Effective mass along ∇x from the ground state's density, in a body-centred tetragonal lattice with space group I4̄2d

In the infinite continuum, H = −∇² + (∇²√ρ)/√ρ has ground state √ρ, where

ρ = 1 − 0.35 C₁
C₁ = cos(2x + y) cos z − cos(2x − y) sin z + cos(x + 2y) sin z + cos(x − 2y) cos z

The coordinates are the phases of the reciprocal basis vectors, in which ∇² = ∂x² + ∂y² + 1.5∂z². For small k along ∇x the lowest band is φ|k|². Bound φ = m/m*, which is also a mean-field condensate's superfluid fraction at this density.

Bounds and percentage ranges are rounded outwards (lower limits down, upper ones up). Percentages come from the printed numbers.

For periodic u, the state √ρ exp(iκ(x + u)) has energy κ²J, where J = ⟨ρ|∇(x + u)|²⟩ is a mean over the cell. The best u is exact to order κ², so φ = min J. Subdividing the cell proves 0.12 ≤ ρ ≤ 1.88, so φ ≥ 0.12. By Cauchy–Schwarz, any conserved current also gives a lower bound. A uniform one gives φ ≥ 1/⟨1/ρ⟩ ≥ 0.83, and straight streamlines (Leggett) the mean of each line's harmonic mean, φ ≥ 0.84. At fixed x, ρ averages to 1, so no u(x) improves on φ ≤ 1.

Any u has a residual r = ∇·ρ∇(x + u), and correcting it would lower J by exactly ⟨r (−∇·ρ∇)⁻¹ r⟩. Replacing ρ there by its extremes puts the minimum between J − R/0.12 and J − R/1.88, where R = ⟨r (−∇²)⁻¹ r⟩. These 14 waves are needed, with −∇²f = tf:

wave | t | mean square
f₁ = sin(2x + y) cos z − sin(2x − y) sin z | 6.5 | 1/2
f₂ = sin(x + 2y) sin z + sin(x − 2y) cos z | 6.5 | 1/2
f₃ = cos x sin y sin 2z | 8 | 1/8
f₄ = cos 3x sin y | 10 | 1/4
f₅ = sin 2x sin 2z | 10 | 1/4
f₆ = cos x sin 3y | 10 | 1/4
f₇ = sin 3x cos y cos 2z | 16 | 1/8
f₈ = sin x cos 3y cos 2z | 16 | 1/8
f₉ = sin 4x cos 2y | 20 | 1/4
f₁₀ = sin 2x cos 4y | 20 | 1/4
f₁₁ = sin 4x sin 2z | 22 | 1/4
f₁₂ = cos 3x sin 3y sin 2z | 24 | 1/8
f₁₃ = cos 4x sin 2y cos 2z | 26 | 1/8
f₁₄ = cos 2x sin 4y cos 2z | 26 | 1/8

∇x·∇C₁ = −2 f₁ − f₂. So u = 0 has r = 0.7 f₁ + 0.35 f₂ and R = 0.7²×(1/2)/6.5 + 0.35²×(1/2)/6.5 ≈ 0.047115, giving 0.607 ≤ φ ≤ 0.975, which gains nothing from below. Next vary u in f₁ and f₂.

−∇·(C₁∇f₁) = −2 f₃ − (5/2) f₄ + (5/2) f₆ + 4 f₇ + 4 f₈ + 5 f₉ − (11/2) f₁₁ + 6 f₁₂ + (13/2) f₁₃
−∇·(C₁∇f₂) = 2 f₃ − (5/2) f₄ + (5/2) f₅ − (5/2) f₆ + 4 f₇ − 4 f₈ + 5 f₁₀ + 6 f₁₂ − (13/2) f₁₄

With coefficients c₁ and c₂, J = 1 − 0.7 c₁ − 0.35 c₂ + 3.25 c₁² + 3.25 c₂². Near its minimum, u = 0.11 f₁ + 0.05 f₂ has J ≈ 0.9530 and
r = −0.015 f₁ + 0.025 f₂ − 0.042 f₃ − 0.14 f₄ + 0.04375 f₅ + 0.0525 f₆ + 0.224 f₇ + 0.084 f₈ + 0.1925 f₉ + 0.0875 f₁₀ − 0.21175 f₁₁ + 0.336 f₁₂ + 0.25025 f₁₃ − 0.11375 f₁₄.
Then R ≈ 0.00317 (its largest parts being 19% from f₁₂, 16% from f₁₁ and 15% from f₄), so 0.926 ≤ φ ≤ 0.952. The best u has the symmetry of ∇x·∇ρ, and all such waves up to a cutoff give:

symmetrized waves in u | J ≤ | φ ≥ | φ ≤ | width/(1 − φ) | time
8 with t ≤ 6.5 | 0.953 | 0.927 | 0.952 | 49% | 5 ms
19 with t ≤ 14 | 0.953 | 0.930 | 0.951 | 41% | 1 ms
43 with t ≤ 22 | 0.9507 | 0.9401 | 0.9500 | 19% | 1 ms
103 with t ≤ 38.5 | 0.9493 | 0.9475 | 0.9492 | 3.3% | 7 ms
227 with t ≤ 64 | 0.94900 | 0.94875 | 0.94898 | 0.45% | 9 ms
484 with t ≤ 106 | 0.948952 | 0.948917 | 0.948950 | 0.065% | 35 ms

So 1.053796 ≤ m*/m ≤ 1.053833. Second order in ρ − 1 gives 1 − 0.047115, which is provably too high, by 7.7% to 7.8% of 1 − φ. Along ∇z, φ lies in [0.9694, 0.9695], so that direction is lighter.

Changing the modulation gives:

ρ | second order | certified φ
1 − 0.175 C₁ | 0.9882 | [0.9880, 0.9881]